Three-index conditions on a few orbitals: doublet CoF⁺, (13e, 9o)

The bond length is set to 1.68 Å. H is the Coulomb Hamiltonian of 13 electrons in the 9 natural orbitals of a ²A₂ CASSCF/def2-SVP solution, with 11 inner orbitals (7 a₁, 2 b₁, 2 b₂) kept full. This finite model is defined by its integrals in double precision, and its lower bounds say nothing about the continuum.

Orbitals (C2v labels; main atomic weights; outer means beyond the valence shells):
1 (b₁), 2 (b₂): F 2pπ
3 (a₁): σ; F 2p 82%, Co 3d 11%
4 (b₁), 5 (b₂): Co 3dπ
6 (a₁), 7 (a₂): Co 3dδ
8 (a₁): Co 3dσ
9 (a₁): partly outer σ

The determinant Φ with occupations |222222100⟩ and unpaired spins up lies at −1480.2076 hartree. E is H's lowest doublet eigenvalue, in millihartree (mEh) from there, and −E will be called the correlation energy. On which orbitals must T1 and T2′ be imposed to mend the DQG lower bound?

Energy bounds are rounded outwards (lower ones down, upper ones up). The gaps and percentages that follow come from the printed numbers.

⟨H⟩ is linear in the one- and two-electron density matrices (the moments), so its minimum under conditions that every state obeys is a lower bound, here certified in interval arithmetic. The minimizing moments are called the optimum. With annihilators a, occupations n = a†a and their total N, ⟨B†B⟩ ≥ 0 for any linear combination B of monomials aa (D), a†a† (Q) or a†a (G). For aaa (T1) or a†aa (T2), the three-electron terms cancel in ⟨B†B + BB†⟩ ≥ 0. T2′ is ⟨B†B + CC†⟩ ≥ 0, where C is of type a†aa and B adds single annihilators to it. With S_z = S = 1/2, the sum rules are ⟨X(N↑ − 7)⟩ = ⟨X(N↓ − 6)⟩ = ⟨XS₊⟩ = 0 for X = 1 or a†a.

Full CI (466 ²A₂ functions) gives a state Ψ with the leading weights |222222100⟩ 0.879, |222111220⟩ 0.039, |222220120⟩ 0.024, |222202120⟩ 0.018, |222022120⟩ 0.018, |222112210⟩ 0.0083 and occupations 2.000, 2.000, 1.977, 1.915, 1.915, 1.912, 1.048, 0.218, 0.015. Another doublet lies only about 2.9 mEh higher, so an optimum may resemble a mixture of states more than Ψ. Ψ proves E ≤ −38.056 and is numerically exact, so a lower bound's gap to that is its own slack. DQG gives E ≥ −56.88 in 1.3 s, a gap of 18.824 mEh, or 49% of the correlation energy.

Restricted to k orbitals, T1 and T2′ are matrices with one row for each operator, or C(2k,3) + 2k C(2k,2) + 2k rows. The DQG optimum, with (uncertified) occupations 1.994, 1.994, 1.970, 1.623, 1.623, 1.578, 1.485, 0.711, 0.022, violates them by over 10⁻⁵ on 5 of the 36 pairs, 42 of the 84 triples and 108 of the 126 quadruples of orbitals. An eigenvalue is the least value of a condition's mean square over B with coefficients of norm 1. Each line below adds the conditions on one of the most violated sets to DQG, or on all sets of a size at once, as separate matrices.
orbitals | rows | lowest eigenvalue | E ≥ | DQG gap closed
{8,9} | 32 | −0.0018 | −56.88 | 0%
{3,7} | 32 | −0.0011 | −56.88 | 0%
{6,7,8} | 116 | −0.058 | −56.50 | 2.0%
{4,6,8} | 116 | −0.043 | −56.51 | 2.0%
{5,6,8} | 116 | −0.043 | −56.51 | 2.0%
{4,5,7,8} | 288 | −0.095 | −54.17 | 14%
{4,5,6,8} | 288 | −0.087 | −54.39 | 13%
{3,6,7,8} | 288 | −0.060 | −56.32 | 3.0%
{4,6,7,8} | 288 | −0.060 | −55.88 | 5.3%
all pairs | 1152 | – | −56.86 | 0.1%

Now grow the best of those quadruples, 4, 5 [Co 3dπ], 7 [Co 3dδ] and 8 [Co 3dσ], by adding each time the orbital that exposes the lowest eigenvalue. The DQG optimum violates T1 on the set. For B = a₈↑a₅↓a₄↓ (braces are anticommutators), {B†, B} = n₄↓n₅↓n₈↑ + (1−n₄↓)(1−n₅↓)(1−n₈↑) = 1 − n₄↓ − n₅↓ − n₈↑ + n₄↓n₅↓ + n₄↓n₈↑ + n₅↓n₈↑ has the mean 0.030 in Ψ, but −0.037 in that optimum.
The DQG optimum violates T2′ on the set. Take B₁ = a†₈↓a₇↑a₅↓, B₂ = a†₈↓a₈↑a₄↓ and B₃ = a†₇↓a₈↑a₅↓.
rounded mean of | Ψ | DQG
{B₁†, B₁} = n₅↓n₇↑(1−n₈↓) + (1−n₅↓)(1−n₇↑)n₈↓ = n₈↓ + n₅↓n₇↑ − n₅↓n₈↓ − n₇↑n₈↓ | 0.890 | 0.594
{B₂†, B₂} = n₄↓n₈↑(1−n₈↓) + (1−n₄↓)(1−n₈↑)n₈↓ | 0.008 | 0.078
{B₃†, B₃} = n₅↓(1−n₇↓)n₈↑ + (1−n₅↓)n₇↓(1−n₈↑) | 0.047 | 0.061
{B₁†, B₂} = [(1−n₈↓) + n₈↓]a†₅↓a†₇↑a₈↑a₄↓ = a†₅↓a†₇↑a₈↑a₄↓ | 0.000 | 0.040
{B₁†, B₃} = −[n₅↓ + (1−n₅↓)]a†₇↑a†₇↓a₈↓a₈↑ = −a†₇↑a†₇↓a₈↓a₈↑ | 0.000 | 0.117
{B₂†, B₃} = −[n₈↑ + (1−n₈↑)]a†₄↓a†₇↓a₈↓a₅↓ = −a†₄↓a†₇↓a₈↓a₅↓ | 0.009 | −0.074
For B = B₁ − 2B₂ − 3B₃, the last column gives ⟨B†B + BB†⟩ = 0.594 + 4×0.078 + 9×0.061 − 4×0.040 − 6×0.117 − 12×0.074 = −0.295, against 1.453 in Ψ. With 288 rows on {4,5,7,8} (1.3 s), E ≥ −54.17: 14% of the DQG gap is closed.

Adding orbital 1, 2, 3, 6 or 9 would expose an eigenvalue of −0.0016, −0.0016, −0.011, −0.12 or −0.0013, so 6 [Co 3dδ] is next. The previous optimum violates T1 on the enlarged set. Take B₁ = a₆↓a₆↑a₄↓, B₂ = a₈↑a₆↓a₄↓, B₃ = a₈↓a₆↑a₄↓ and B₄ = a₈↓a₈↑a₄↓.
rounded mean of | Ψ | optimum
{B₁†, B₁} = n₄↓n₆↑n₆↓ + (1−n₄↓)(1−n₆↑)(1−n₆↓) = 1 − n₄↓ − n₆↑ − n₆↓ + n₄↓n₆↑ + n₄↓n₆↓ + n₆↑n₆↓ | 0.9136 | 0.4732
{B₂†, B₂} = n₄↓n₆↓n₈↑ + (1−n₄↓)(1−n₆↓)(1−n₈↑) | 0.0280 | 0.1455
{B₃†, B₃} = n₄↓n₆↑n₈↓ + (1−n₄↓)(1−n₆↑)(1−n₈↓) | 0.0290 | 0.1142
{B₄†, B₄} = n₄↓n₈↑n₈↓ + (1−n₄↓)(1−n₈↑)(1−n₈↓) | 0.0510 | 0.1082
{B₁†, B₂} = −[n₄↓n₆↓ − (1−n₄↓)(1−n₆↓)]a†₆↑a₈↑ = (1 − n₄↓ − n₆↓)a†₆↑a₈↑ | 0.0000 | −0.0379
{B₁†, B₃} = [n₄↓n₆↑ − (1−n₄↓)(1−n₆↑)]a†₆↓a₈↓ = −(1 − n₄↓ − n₆↑)a†₆↓a₈↓ | 0.0052 | 0.0651
{B₁†, B₄} = [n₄↓ + (1−n₄↓)]a†₆↑a†₆↓a₈↓a₈↑ = a†₆↑a†₆↓a₈↓a₈↑ | −0.1456 | −0.1682
{B₂†, B₃} = [n₄↓ + (1−n₄↓)]a†₆↓a†₈↑a₈↓a₆↑ = a†₆↓a†₈↑a₈↓a₆↑ | 0.0000 | −0.0511
{B₂†, B₄} = −[n₄↓n₈↑ − (1−n₄↓)(1−n₈↑)]a†₆↓a₈↓ = (1 − n₄↓ − n₈↑)a†₆↓a₈↓ | −0.0052 | −0.0651
{B₃†, B₄} = [n₄↓n₈↓ − (1−n₄↓)(1−n₈↓)]a†₆↑a₈↑ = −(1 − n₄↓ − n₈↓)a†₆↑a₈↑ | 0.0000 | 0.0379
For B = 2B₁ + 2B₂ − 2B₃ + 5B₄, the last column gives ⟨B†B + BB†⟩ = 4×0.4732 + 4×0.1455 + 4×0.1142 + 25×0.1082 − 8×0.0379 − 8×0.0651 − 20×0.1682 + 8×0.0511 − 20×0.0651 − 20×0.0379 = −0.2026, against 2.0998 in Ψ.
The previous optimum violates T2′ on the enlarged set. Take B₁ = a†₆↑a₈↓a₇↓ and B₂ = a†₈↑a₇↓a₆↓.
rounded mean of | Ψ | optimum
{B₁†, B₁} = (1−n₆↑)n₇↓n₈↓ + n₆↑(1−n₇↓)(1−n₈↓) = n₆↑ − n₆↑n₇↓ − n₆↑n₈↓ + n₇↓n₈↓ | 0.912 | 0.435
{B₂†, B₂} = n₆↓n₇↓(1−n₈↑) + (1−n₆↓)(1−n₇↓)n₈↑ | 0.024 | 0.023
{B₁†, B₂} = [n₇↓ + (1−n₇↓)]a†₈↑a†₈↓a₆↓a₆↑ = a†₈↑a†₈↓a₆↓a₆↑ | −0.146 | −0.168
In the last column the cross term's size exceeds the Cauchy–Schwarz limit √(0.435×0.023) = 0.100. For B = B₁ + 2B₂, ⟨B†B + BB†⟩ = 0.435 + 4×0.023 − 4×0.168 = −0.145, against 0.424 in Ψ. With 580 rows on {4,5,6,7,8} (1.4 s), E ≥ −46.36: 56% of the DQG gap is closed.

Adding orbital 1, 2, 3 or 9 would expose an eigenvalue of −0.0062, −0.0062, −0.020 or −0.0037, so 3 [σ] is next. The previous optimum violates T2′ on the enlarged set. Take B₁ = a†₇↑a₇↓a₃↓ and B₂ = a†₃↑a₈↓a₃↓.
rounded mean of | Ψ | optimum
{B₁†, B₁} = n₃↓(1−n₇↑)n₇↓ + (1−n₃↓)n₇↑(1−n₇↓) = n₇↑ − n₃↓n₇↑ + n₃↓n₇↓ − n₇↑n₇↓ | 0.011 | 0.025
{B₂†, B₂} = (1−n₃↑)n₃↓n₈↓ + n₃↑(1−n₃↓)(1−n₈↓) | 0.001 | 0.001
{B₁†, B₂} = −[n₃↓ + (1−n₃↓)]a†₃↑a†₇↓a₈↓a₇↑ = −a†₃↑a†₇↓a₈↓a₇↑ | −0.002 | −0.012
In the last column the cross term's size exceeds the Cauchy–Schwarz limit √(0.025×0.001) = 0.005. For B = B₁ + 2B₂, ⟨B†B + BB†⟩ = 0.025 + 4×0.001 − 4×0.012 = −0.019, against 0.007 in Ψ. With 1,024 rows on {3,4,5,6,7,8} (2.5 s), E ≥ −44.74: 64% of the DQG gap is closed.

Adding orbital 1, 2 or 9 would expose an eigenvalue of −0.0065, −0.0065 or −0.0084, so 9 [partly outer σ] is next. The previous optimum violates T1 on the enlarged set. For B = a₉↓a₈↓a₃↓, {B†, B} = n₃↓n₈↓n₉↓ + (1−n₃↓)(1−n₈↓)(1−n₉↓) = 1 − n₃↓ − n₈↓ − n₉↓ + n₃↓n₈↓ + n₃↓n₉↓ + n₈↓n₉↓ has the mean 0.001 in Ψ, but −0.003 in that optimum.
The previous optimum violates T2′ on the enlarged set. For B = a†₇↓a₉↑a₃↑, {B†, B} = n₃↑(1−n₇↓)n₉↑ + (1−n₃↑)n₇↓(1−n₉↑) = n₇↓ − n₃↑n₇↓ + n₃↑n₉↑ − n₇↓n₉↑ has the rounded mean 0.000 in Ψ, but −0.002 in that optimum. With 1,652 rows on {3,4,5,6,7,8,9} (3.8 s), E ≥ −42.80: 75% of the DQG gap is closed.

Adding orbital 1 or 2 would expose an eigenvalue of −0.0082 or −0.0082, so 1 [F 2pπ] is next. With 2,496 rows on {1,3,4,5,6,7,8,9} (7.5 s), E ≥ −41.56: 81% of the DQG gap is closed.

Orbital 2 [F 2pπ] comes last. With 3,588 rows on {1,2,3,4,5,6,7,8,9} (20 s), E ≥ −38.824: 96% of the DQG gap is closed, and 0.768 mEh (2.0% of the correlation energy) is left.

So 5 of the 9 orbitals, with 16% of the rows, bring 58% of what all 9 gain.